Building a superpotential for a Coulomb-plus-logarithmic potential for bottom–charm mesons, one function at a time

In the continuum in three dimensions, H = −0.4∇² + V(r), in GeV and GeV⁻¹, for a reduced mass of 1.25, with V(r) = −0.3/r + 0.6 ln r. Bound the lowest level E with ℓ = 2 and with ℓ = 4 by factorizing H. Errors are relative to the kinetic energy.

Bounds are rounded outwards (lower ones down, upper ones up). Errors come from the printed numbers, unless stated otherwise.

For ℓ = 2 and any φ(r), let A = d/dr − 3/r + φ. On reduced radial functions H = 0.4A†A + L, where L = V + 0.4(φ′ + 6φ/r − φ²), so E ≥ inf L (Barta), as A†A ≥ 0. If the solution of Au = 0 has a finite norm and energy, it gives the upper bound ⟨L⟩. Maximizing inf L is a convex problem. Of 27 candidate terms, each step adds the one that does best and can be rounded and proved in interval arithmetic, with near ties going to the shorter formula. A few of the others, picked by rank, are compared with it, using unrounded and uncertified optima. The tables give each step's bounds, L at a few radii, and the time to round and prove the lower bound. Errors are measured from the middle of the node count's interval.

1. Alone, a constant leaves an error of 13%. Using 1/(10 + r) instead would make it 1.7 times as large, and using e^(−0.1r) instead would make it 1.9 times as large. With φ = 0.9, L = 1.86/r − 0.324 + 0.6 ln r ≥ 0.954, tightest at r ≈ 3.1. Here u = r³ exp(−0.9r).
2. Adding 1/(5 + r) removes 99% of the error. That gain would be 98% as large with r e^(−0.1r), 95% with r/(100 + r²) and under 1% with 1/r. With φ = 1.756 − 7.056/(5 + r), L = 3.9144/r − 1.2334144 + 0.6 ln r − 16.9344/(r(5 + r)) + 9.9122688/(5 + r) − 17.0924544/(5 + r)² ≥ 0.99671, tightest at r ≈ 2.4 and 4.9. Here u = r³ (5 + r)^(7.056) exp(−1.756r).
3. Adding r/(4 + r²) removes 62% of the error. That gain would be 78% as large with r/√(1 + r²), 47% with r e^(−0.5r) and under 1% with 1/r. With φ = 1.764 − 7.45/(5 + r) + 0.1707r/(4 + r²), L = 3.9336/r − 1.2446784 + 0.6 ln r − 17.88/(r(5 + r)) + 10.51344/(5 + r) + 0.47796/(4 + r²) − 0.24089184r/(4 + r²) − 19.221/(5 + r)² + 1.017372r/((5 + r)(4 + r²)) − 0.148215396r²/(4 + r²)² ≥ 0.99709, tightest at r ≈ 1.9 and 4.1.
4. Adding r/√(25 + r²) removes 78% of the error. That gain would be 95% as large with r e^(−0.2r). With φ = 1.98 − 8.59/(5 + r) + 0.1662r/(4 + r²) − 0.14051r/√(25 + r²), φ′ = 8.59/(5 + r)² − 0.1662(2 + r)(r − 2)/(4 + r²)² − 3.51275/(25 + r²)^(3/2) and L ≥ 0.997276, tightest at r ≈ 2.8 and 5.2.
5. Adding r e^(−0.1r) removes 37% of the error. That gain would be 96% as large with r e^(−0.01r²). With φ = 2.06 − 8.97/(5 + r) + 0.1517r/(4 + r²) − 0.068r/√(25 + r²) − 0.029862r e^(−0.1r), φ′ = 8.97/(5 + r)² − 0.1517(2 + r)(r − 2)/(4 + r²)² − 1.7/(25 + r²)^(3/2) + 0.0029862(r − 10)e^(−0.1r) and L ≥ 0.997295, tightest at r ≈ 3.3 and 5.3.

A validated node count gives 0.997327694 < E < 0.997327695, with a kinetic energy near 0.346.
step | lower | error | upper | error | L(1) | L(2.4) | L(3.5) | L(4.9) | L(7) | time
1 | 0.954 | 13% | 1.0050 | 2.2% | 1.536 | 0.976 | 0.959 | 1.009 | 1.109 | 5 ms
2 | 0.99671 | 0.18% | 0.9973338 | 0.0018% | 1.0358 | 0.99672 | 0.99700 | 0.99674 | 0.99906 | 20 ms
3 | 0.99709 | 0.069% | 0.9973291 | 0.00041% | 1.00264 | 0.99716 | 0.99713 | 0.99727 | 1.00041 | 60 ms
4 | 0.997276 | 0.015% | 0.99732780 | 0.000030% | 0.99969 | 0.997295 | 0.997299 | 0.997283 | 0.997804 | 0.1 s
5 | 0.997295 | 0.0094% | 0.997327781 | 0.000025% | 1.00085 | 0.997317 | 0.997297 | 0.997298 | 0.997348 | 0.1 s

Refitting without one term multiplies the final unrounded error by 25 (a constant), 22 (1/(5 + r)), 16 (r/(4 + r²)), 3.3 (r/√(25 + r²)) and 1.6 (r e^(−0.1r)). At step 5 the dual optimum (uncertified), the lowest-energy distribution that these terms can't rule out, puts probabilities 0.125, 0.651 and 0.224 at r ≈ 1.70, 3.35 and 5.58. Its ⟨r⟩ ≈ 3.64 and ⟨V⟩ ≈ 0.651 compare with the true 3.65 and 0.651.

For ℓ = 4, L = V + 0.4(φ′ + 10φ/r − φ²).

1. Alone, a constant leaves an error of 7.9%. Using 1/(20 + r) instead would make it 1.6 times as large, and using e^(−0.05r) instead would make it 1.7 times as large. With φ = 0.9, L = 3.3/r − 0.324 + 0.6 ln r ≥ 1.298, tightest at r ≈ 5.5. Here u = r⁵ exp(−0.9r).
2. Adding 1/(10 + r) removes 97% of the error. That gain would be 99.7% as large with r/√(100 + r²). With φ = 1.837 − 14.78/(10 + r), L = 7.048/r − 1.3498276 + 0.6 ln r − 59.12/(r(10 + r)) + 21.720688/(10 + r) − 81.46736/(10 + r)² ≥ 1.32313, tightest at r ≈ 5.0. Here u = r⁵ (10 + r)^(14.78) exp(−1.837r).
3. Adding r/√(4 + r²) removes 93% of the error. That gain would be 89% as large with r/(25 + r²). With φ = 1.596 − 14.14/(10 + r) + 0.2103r/√(4 + r²), L = 6.084/r − 1.0188864 + 0.6 ln r + 0.92532/√(4 + r²) − 0.26851104r/√(4 + r²) − 56.56/(r(10 + r)) + 18.053952/(10 + r) − 0.017690436r²/(4 + r²) + 2.3789136r/((10 + r)√(4 + r²)) − 74.31984/(10 + r)² − 0.08412r²/(4 + r²)^(3/2) ≥ 1.323777, tightest at r ≈ 4.5 and 7.3.

A validated node count gives 1.323822279 < E < 1.323822280, with a kinetic energy near 0.327.
step | lower | error | upper | error | L(3) | L(4.4) | L(5.8) | L(7.5) | L(10) | time
1 | 1.298 | 7.9% | 1.3284 | 1.4% | 1.435 | 1.315 | 1.300 | 1.325 | 1.388 | 4 ms
2 | 1.32313 | 0.21% | 1.3238318 | 0.0029% | 1.33154 | 1.32337 | 1.32331 | 1.32358 | 1.32329 | 30 ms
3 | 1.323777 | 0.014% | 1.323822351 | 0.000022% | 1.324111 | 1.323779 | 1.323798 | 1.323779 | 1.324295 | 90 ms

At step 3 the dual optimum (uncertified), the lowest-energy distribution that these terms can't rule out, puts probabilities 0.003, 0.494 and 0.503 at r ≈ 1.47, 4.47 and 7.44. Its ⟨r⟩ ≈ 5.95 and ⟨V⟩ ≈ 0.996 compare with the true 5.96 and 0.997.

These factorizations alone put the excitation energy between 0.326449 and 0.326528.